Uncertainty principles compared for a three-term power-law potential in two dimensions

(a) A particle in two dimensions has H = −∇² + V with V = r/4 + 6/r + 5/r² (ħ²/2m = 1). E₀ is its lowest energy with angular momentum ℓ = 2. Find which inequalities for the kinetic energy T bound E₀, and how well.
(b) As in (a), with V = 4r + 6/r + 5/r².

Bounds are rounded outwards (lower ones down, upper ones up). Gaps and percentages come from the rounded numbers as printed.

(a) Writing ψ = r²e^(2iθ)f(r) makes f a radial function in 6 dimensions, with ∇²f = f″ + 5f′/r and weight r⁵.

The radial field r^q has divergence (q + 5)r^(q − 1), so Cauchy–Schwarz gives 4T⟨r^(2q)⟩ ≥ (q + 5)²⟨r^(q − 1)⟩². The power means ⟨r^k⟩^(1/k) grow with k.

Hardy, q = −1. T ≥ 4⟨1/r²⟩, so H ≥ U = r/4 + 6/r + 9/r², and
  r²(U − 11/4) = r³/4 − 11r²/4 + 6r + 9 = (r − 6)²(r/4 + 1/4) ≥ 0
gives E₀ ≥ 11/4 = 2.75.

Coulomb, q = 0. With s = 1/⟨1/r⟩, T ≥ 25/(4s²), while ⟨r⟩ ≥ s, ⟨1/r⟩ = 1/s and ⟨1/r²⟩ ≥ 1/s². So ⟨H⟩ ≥ F = s/4 + 6/s + 45/(4s²), and
  s²(F − 281/100) = s³/4 − 281s²/100 + 6s + 45/4 = (s − 31/5)²(s/4 + 179/624) + (49/15600)(s − 59/7)² ≥ 0
gives E₀ ≥ 281/100 = 2.81.

Intermediate, q = 1/2. With s = ⟨r⟩, ⟨1/√r⟩² ≥ 1/s and T ≥ 121/(16s²), while ⟨r⟩ = s, ⟨1/r⟩ ≥ 1/s and ⟨1/r²⟩ ≥ 1/s². So ⟨H⟩ ≥ F = s/4 + 6/s + 201/(16s²), and
  s²(F − 71/25) = s³/4 − 71s²/25 + 6s + 201/16 = (1/4)s(s − 32/5)² + (9/25)(s − 53/9)² + 281/3600 ≥ 0
gives E₀ ≥ 71/25 = 2.84.

Heisenberg, q = 1. With s = √⟨r²⟩, T ≥ 9/s². But ⟨r⟩ ≤ s points the wrong way for r/4, so the minimum of s/4 + 6/s + 14/s², about 2.879, is not shown to be a bound.

Upper bound. The mean energy of any trial state is at least E₀. The state f = r e^(−a²r²/2) has ⟨rⁿ⁺²⟩/⟨rⁿ⟩ = (n + 8)/(2a²) and ⟨r⟩ = 35√π/(32a), and kinetic energy 7a²/3. So ⟨H⟩ = 7a²/3 + 35√π/(128a) + 15√π·a/8 + 5a²/3, which has a minimum near a = 0.293, and a = 3/10 gives E₀ ≤ 21/100 + 175√π/192 + 9√π/16 + 3/20 = 9/25 + 283√π/192 < 2.973.

A more flexible state does better. Take f = (1 + r)φ with φ = r⁶ e^(−3r/2), so that f′/φ = −3r/2 + 11/2 + 6/r. Averaging over the normalized φ², ⟨rⁿ⁺¹⟩/⟨rⁿ⟩ = (n + 18)/3, so ⟨1/r²⟩ = 9/272, ⟨1/r⟩ = 3/17, ⟨r⟩ = 6, ⟨r²⟩ = 38 and ⟨r³⟩ = 760/3. Then
  norm = ⟨r² + 2r + 1⟩ = 38 + 12 + 1 = 51
  kinetic = ⟨9r²/4 − 33r/2 + 49/4 + 66/r + 36/r²⟩ = 171/2 − 99 + 49/4 + 198/17 + 81/68 = 197/17
  potential = ⟨r³/4 + r²/2 + 25r/4 + 17 + 16/r + 5/r²⟩ = 190/3 + 19 + 75/2 + 17 + 48/17 + 45/272 = 114095/816
and E₀ ≤ (197/17 + 114095/816)/51 < 2.969.

So 2.840 ≤ E₀ ≤ 2.969, a gap of 39% of the height above the bottom of the well (0.335). Numerically (uncertified) E₀ ≈ 2.9656. On the same scale the lower bounds 2.750, 2.810 and 2.840 miss it by 64%, 46% and 37%, and the upper bounds 2.973 and 2.969 by 2.2% and 1.0%.

(b) Hardy, q = −1. T ≥ 4⟨1/r²⟩, so H ≥ U = 4r + 6/r + 9/r², and
  r²(U − 1721/130) = 4r³ − 1721r²/130 + 6r + 9 = (r − 39/20)²(4r + 307/130) + 81/4000 ≥ 0
gives E₀ ≥ 1721/130 > 13.2384.

Coulomb, q = 0. With s = 1/⟨1/r⟩, T ≥ 25/(4s²), while ⟨r⟩ ≥ s, ⟨1/r⟩ = 1/s and ⟨1/r²⟩ ≥ 1/s². So ⟨H⟩ ≥ F = 4s + 6/s + 45/(4s²), and
  s²(F − 69/5) = 4s³ − 69s²/5 + 6s + 45/4 = (s − 41/20)²(4s + 1439/640) + (45/128)(s − 679/300)² ≥ 0
gives E₀ ≥ 69/5 = 13.8.

Intermediate, q = 1/2. With s = ⟨r⟩, ⟨1/√r⟩² ≥ 1/s and T ≥ 121/(16s²), while ⟨r⟩ = s, ⟨1/r⟩ ≥ 1/s and ⟨1/r²⟩ ≥ 1/s². So ⟨H⟩ ≥ F = 4s + 6/s + 201/(16s²), and
  s²(F − 141/10) = 4s³ − 141s²/10 + 6s + 201/16 = (s − 21/10)²(4s + 17/10) + (s − 9/4)² + 3/1000 ≥ 0
gives E₀ ≥ 141/10 = 14.1.

Heisenberg, q = 1. With s = √⟨r²⟩, T ≥ 9/s². But ⟨r⟩ ≤ s points the wrong way for 4r, so the minimum of 4s + 6/s + 14/s², about 14.42, is not shown to be a bound.

Upper bound. The state f = r e^(−a²r²/2) has ⟨rⁿ⁺²⟩/⟨rⁿ⟩ = (n + 8)/(2a²) and ⟨r⟩ = 35√π/(32a), and kinetic energy 7a²/3. So ⟨H⟩ = 7a²/3 + 35√π/(8a) + 15√π·a/8 + 5a²/3, which has a minimum near a = 0.869, and a = 7/8 gives E₀ ≤ 343/192 + 5√π + 105√π/64 + 245/192 = 49/16 + 425√π/64 < 14.8328.

So 14.1000 ≤ E₀ ≤ 14.8328, a gap of 26% of the height above the bottom of the well (2.77). Numerically (uncertified) E₀ ≈ 14.83040. On the same scale the lower bounds 13.2384, 13.8000 and 14.1000 miss it by 57%, 37% and 26%, and the upper by 0.087%.